Cutting a C₂₄H₁₆ dication with five hexagons into fragments: lower bounds in the extended Hubbard model

The neutral parent is C₂₄H₁₆, with the SMILES C=Cc1cc2ccc3cccc4c(-c5ccccc5)cc(c1)c2c34. Its 24 carbons, numbered in that order, have one π orbital each, and the 28 bonds are 1–2–…–19, 20–21–22, 23–24, 3–22, 5–23, 8–24, 12–24, 13–20, 14–19 and 21–23. The Hamiltonian is H = −t Σ hᵢⱼ + U Σ nᵢ↑nᵢ↓ + V Σ (nᵢ − 1)(nⱼ − 1), where hᵢⱼ = Σσ (c†ᵢσ cⱼσ + h.c.) hops along a bond. Here t = 1, U = 12 and V = 1 on the bonds, so energies are in units of t.

We bound E₀, the lowest energy of this finite lattice model with 22 π electrons, using interacting pieces of at most six atoms.

Bounds are rounded outwards (lower ones down, upper ones up, after a tiny safety margin that can shift even round values). Gaps and percentages come from the printed numbers.

From above, the best determinant found, with Sᶻ = 3, gives −7.194 and a matrix-product state of bond dimension 300 gives E₀ ≤ −10.430, with a hopping energy of −15.8. For a lower bound, put xᵢ = nᵢ − 1 and qᵢ = xᵢ²/2. Since Σxᵢ = −2, the on-site terms equal 12Σqᵢ − 12, and any multiple μ(Σxᵢ + 2) can be subtracted. If H is cut into pieces, E₀ is at least the sum of their lowest eigenvalues, each taken over all electron numbers N and spins S (Anderson's bound).

Start with the bonds. Each term is shared equally among those of the 28 pieces that contain it. Here μ = −5.4, which leaves a constant of −1.2. Like pieces share a row.

piece | how many | N, S | energy ≥
−h₁₂ + 12q₁ + 6q₂ + 5.4x₁ + 2.7x₂ + x₁x₂ | 1 | 1, 1/2 | −0.5612
−h₂₃ + 6q₂ + 4q₃ + 2.7x₂ + 1.8x₃ + x₂x₃ | 13 | 2, 0 | −0.8535
−h₅,₂₃ + 4(q₅ + q₂₃) + 1.8(x₅ + x₂₃) + x₅x₂₃ | 7 | 2, 0 | −1.0001
−h₆₇ + 6(q₆ + q₇) + 2.7(x₆ + x₇) + x₆x₇ | 7 | 2, 0 | −0.7016

So E₀ ≥ −1.2 − 0.5612 − 13×0.8535 − 7×1.0001 − 7×0.7016 = −24.7686. The pieces' ground states disagree: ⟨q₂⟩ is 0.079 in {2, 3} but 0.287 in {1, 2} (the symmetry-averaged trial state has 0.032). Moving a little of a term to the piece where it contributes the higher energy raises the sum.

The next table tunes the shares, then adds a free-electron piece that spans the whole graph (its minimum is −Σ|one-electron levels|), and then lets overlapping pieces trade terms Sᵢ·Sⱼ, xᵢxⱼ and longer hops that cancel in the sum. Each entry has its own tuned μ. A piece that lies inside a larger one is dropped. A linking piece is a bond that those rings miss, with its neighbours if that makes at most six.

pieces | how many | atoms in each | equal | tuned | free piece | trades | gap/hopping energy | seconds
bonds | 28 | 2 | −24.77 | −24.58 | −22.65 | −22.65 | 77% | 7.4
stars (an atom and its neighbours) | 23 | 3–4 | −15.61 | −13.80 | −13.80 | −13.77 | 21% | 18
connected triples | 41 | 3 | −17.31 | −16.05 | −16.05 | −15.97 | 35% | 30
hexagons with linking pieces | 7 | 5–6 | −13.43 | −12.58 | −12.58 | −12.51 | 13% | 52
connected sets of four | 70 | 4 | −16.37 | −13.41 | −13.41 | −13.27 | 18% | 360
bonds with all their neighbours | 27 | 4–6 | −14.92 | −12.72 | −12.72 | −12.54 | 13% | 160

For the hexagons with linking pieces, the three steps remove 28%, 0% and 2% of the equal shares' gap.

Here is a whole certificate on the hexagons with linking pieces, with the shares from the column “tuned” rounded. Here μ = −4.3, which leaves a constant of −3.4. A piece's slack is its mean in the trial state less its bound.

piece | copies | N, S | energy ≥ | slack
−(h₁₂ + h₂₃) − 0.3(h₃₄ + h₃,₂₂) + 12(q₁ + q₂) + 6.7q₃ + 1.5q₄ + 1.4q₂₂ + 4.3(x₁ + x₂) + 2.6x₃ + 0.5(x₄ + x₂₂) + x₁x₂ + x₂x₃ + 0.3(x₃x₄ + x₃x₂₂) | 1 | 4, 0 | −0.793 | 0.129
−0.7(h₃₄ + h₃,₂₂) − (h₄₅ + h₂₁,₂₂) − 0.5(h₅,₂₃ + h₂₁,₂₃) + 5.3q₃ + 10.5q₄ + 6.1q₅ + 6q₂₁ + 10.6q₂₂ + 3.5q₂₃ + 1.7x₃ + 3.8(x₄ + x₂₂) + 2x₅ + 2.1x₂₁ + 1.2x₂₃ + 0.7(x₃x₄ + x₃x₂₂) + x₄x₅ + x₂₁x₂₂ + 0.3x₅x₂₃ + 0.6x₂₁x₂₃ | 1 | 5, 1/2 | −1.564 | 0.501
−(h₅₆ + h₆₇ + h₇₈) − 0.5h₅,₂₃ − 0.4h₈,₂₄ − 0.6h₂₃,₂₄ + 5.9(q₅ + q₈) + 12(q₆ + q₇) + 4.5q₂₃ + 3.7q₂₄ + 2.3(x₅ + x₈) + 4.3(x₆ + x₇) + 1.7x₂₃ + 1.3x₂₄ + x₅x₆ + x₆x₇ + x₇x₈ + 0.7x₅x₂₃ + 0.5x₈x₂₄ + 0.4x₂₃x₂₄ | 1 | 5, 1/2 | −1.639 | 0.450
−(h₈₉ + h₉,₁₀ + h₁₀,₁₁ + h₁₁,₁₂) − 0.6h₈,₂₄ − 0.7h₁₂,₂₄ + 6.1q₈ + 12(q₉ + q₁₀ + q₁₁) + 6.7q₁₂ + 4.7q₂₄ + 2x₈ + 4.3(x₉ + x₁₀ + x₁₁) + 2.4x₁₂ + 1.6x₂₄ + x₈x₉ + x₉x₁₀ + x₁₀x₁₁ + x₁₁x₁₂ + 0.5x₈x₂₄ + 0.4x₁₂x₂₄ | 1 | 5, 1/2 | −1.689 | 0.385
−0.6h₁₂,₁₃ − h₁₃,₁₄ − 0.4(h₁₃,₂₀ + h₁₄,₁₅ + h₁₄,₁₉) + 2.4q₁₂ + 8.6q₁₃ + 7.3q₁₄ + 1.8(q₁₅ + q₁₉) + 1.5q₂₀ + 0.9x₁₂ + 3.2x₁₃ + 2.4x₁₄ + 0.6(x₁₅ + x₁₉ + x₂₀) + 0.8x₁₂x₁₃ + x₁₃x₁₄ + 0.7x₁₃x₂₀ + 0.1(x₁₄x₁₅ + x₁₄x₁₉) | 1 | 5, 1/2 | −1.013 | 0.283
−0.4(h₁₂,₁₃ + h₂₃,₂₄) − 0.3h₁₂,₂₄ − 0.6h₁₃,₂₀ − h₂₀,₂₁ − 0.5h₂₁,₂₃ + 2.9q₁₂ + 3.4q₁₃ + 10.5q₂₀ + 6q₂₁ + 4q₂₃ + 3.6q₂₄ + x₁₂ + 1.1x₁₃ + 3.7x₂₀ + 2.2x₂₁ + 1.4(x₂₃ + x₂₄) + 0.2x₁₂x₁₃ + 0.6(x₁₂x₂₄ + x₂₃x₂₄) + 0.3x₁₃x₂₀ + x₂₀x₂₁ + 0.4x₂₁x₂₃ | 1 | 5, 1/2 | −1.147 | 0.411
−0.6(h₁₄,₁₅ + h₁₄,₁₉) − (h₁₅,₁₆ + h₁₆,₁₇ + h₁₇,₁₈ + h₁₈,₁₉) + 4.7q₁₄ + 10.2(q₁₅ + q₁₉) + 12(q₁₆ + q₁₇ + q₁₈) + 1.9x₁₄ + 3.7(x₁₅ + x₁₉) + 4.3(x₁₆ + x₁₇ + x₁₈) + 0.9(x₁₄x₁₅ + x₁₄x₁₉) + x₁₅x₁₆ + x₁₆x₁₇ + x₁₇x₁₈ + x₁₈x₁₉ | 1 | 5, 1/2 | −1.405 | 0.062

So E₀ ≥ −3.4 − 0.793 − 1.564 − 1.639 − 1.689 − 1.013 − 1.147 − 1.405 = −12.650. The slacks add up to 2.221, which is this certificate's gap up to rounding, and 23% of that lies in the piece on {3, 4, 5, 21, 22, 23}. The best entry in the table of all the cuts gives −12.51 ≤ E₀ ≤ −10.430.